O(2) quantum rotors on the chain

Each site of the infinite chain has a unit vector n with 2 components, whose squared angular momentum L² has levels l². A site has 2 neighbours.
H = ½ Σ L_i² − (1/3) Σ_⟨ij⟩ n_i·n_j.
Bound the ground-state energy per site, e.

Bounds are rounded outwards (lower ones down, upper ones up). Gaps come from the printed bounds.

Write the coupling as −(1/3)n·γn, where the matrix γ has 1/2 on bonds. Then −1 ≤ γ ≤ 1, and dropping L² gives e ≥ −1/3. Next give each bond the share |γ_ij| of its ends' kinetic energy. Its ground state is rotation invariant, and there it is |γ_ij| times the pendulum L² − (2/3) cos θ, with cos θ = n_i·n_j, which is tridiagonal on the zonal harmonics C_l, since cos θ C_l = ½(C_(l+1) + C_|l−1|). Its off-diagonal entries are negative, so putting any positive numbers in place of the C_l bounds it by the least ratio of a row's value to its C_l. Successive ratios C_l/C_(l−1) = 0.287, 0.0864, 1, 1, … give at least −0.1915. The shares add up to ½ per site, so e ≥ −0.096.

Completing a square gives L_i² ≥ div F_i − F_i² for any tangent field F_i. For a matrix B = b(γ), let F_i be the part of (Bn)_i tangent to the sphere, and s = n_i·(Bn)_i. Then L_i² ≥ B_ii − s + s² − (Bn)_i², and s² − s ≥ −1/4. What is left of H is a quadratic form in unit vectors, which its extreme eigenvalue bounds, so
e ≥ ½ tr b − 1/8 − ½ max(b² + (2/3)γ),
with the trace taken per site and the maximum over −1 ≤ γ ≤ 1. Closed walks give tr γ² = 2/2² = 1/2, tr γ⁴ = 6/2⁴ and tr γ⁶ = 20/2⁶, while tr γ = tr γ³ = tr γ⁵ = 0.
b = 0.756 − 0.441γ has tr b = 0.756 and b² + (2/3)γ = 0.571536 − (47/375000)γ + 0.194481γ² ≤ 0.7662, so e ≥ −0.131.
b = 0.836 − 0.455γ − 0.131γ² has tr b = 0.7705 and b² + (2/3)γ = 0.698896 − (7057/75000)γ − 0.012007γ² + 0.11921γ³ + 0.017161γ⁴ ≤ 0.7292, so e ≥ −0.105.
b = 0.844 − 0.394γ − 0.15γ² − 0.086γ³ has tr b = 0.769 and b² + (2/3)γ = 0.712336 + (299/187500)γ − 0.097964γ² − 0.026968γ³ + 0.090268γ⁴ + 0.0258γ⁵ + 0.007396γ⁶ ≤ 0.7125, so e ≥ −0.097.
The spherical model's b = √(2/3 + 0.0149 − (2/3)γ) has tr b ≥ 0.7520 by Gauss quadrature, so e ≥ −0.090.

From above, independent rotors with |ψ|² = exp(κ cos θ) have ⟨cos θ⟩ = m(κ) = I₁(κ)/I₀(κ) and energy (1/8)κm − (1/3)m². At κ = 1.1, m = 0.4807 and e ≤ −0.010. Let h = (2/3)γn. The Jastrow state |ψ|² = exp(½β Σ n·h) has, by parts, the energy ((1/8)β − ½)⟨n·h⟩. Take β = 1.9. Its bonds are independent, so ⟨n·h⟩ = (2/3)m(19/30) ≥ 0.2011, and e ≤ −0.052.

The table collects the lower bounds, by the degree of b. Gaps to −0.052 are relative to the best trial state's |e|, 0.052.
method | e ≥ | gap | seconds
single bonds | −0.096 | 85% | –
degree 1 | −0.131 | 152% | 0.003
degree 2 | −0.105 | 102% | 0.008
degree 3 | −0.097 | 87% | 0.01
degree 5 | −0.092 | 77% | 0.01
degree 8 | −0.091 | 75% | 0.04
square root | −0.090 | 73% | 0.1
So −0.090 ≤ e ≤ −0.052. Second-order perturbation theory gives −(1/9)/2 ≈ −0.056, which isn't excluded. Spin waves give −1/3 + 1/2 × 0.735 ≈ 0.03, above a trial state.

With the coupling scaled, and the better lower bound's gap relative to the size of the upper bound:
factor | e ≥ (bonds) | e ≥ (square root) | e ≤ | state | gap
1/8 | −0.00174 | −0.00173 | −0.00086 | Jastrow | 101%
1/4 | −0.0069 | −0.0069 | −0.0034 | Jastrow | 103%
1/2 | −0.0267 | −0.0259 | −0.0136 | Jastrow | 90%
2 | −0.298 | −0.272 | −0.188 | Jastrow | 45%
4 | −0.791 | −0.724 | −0.584 | Jastrow | 24%
16 | −4.214 | −3.989 | −3.762 | product | 6.0%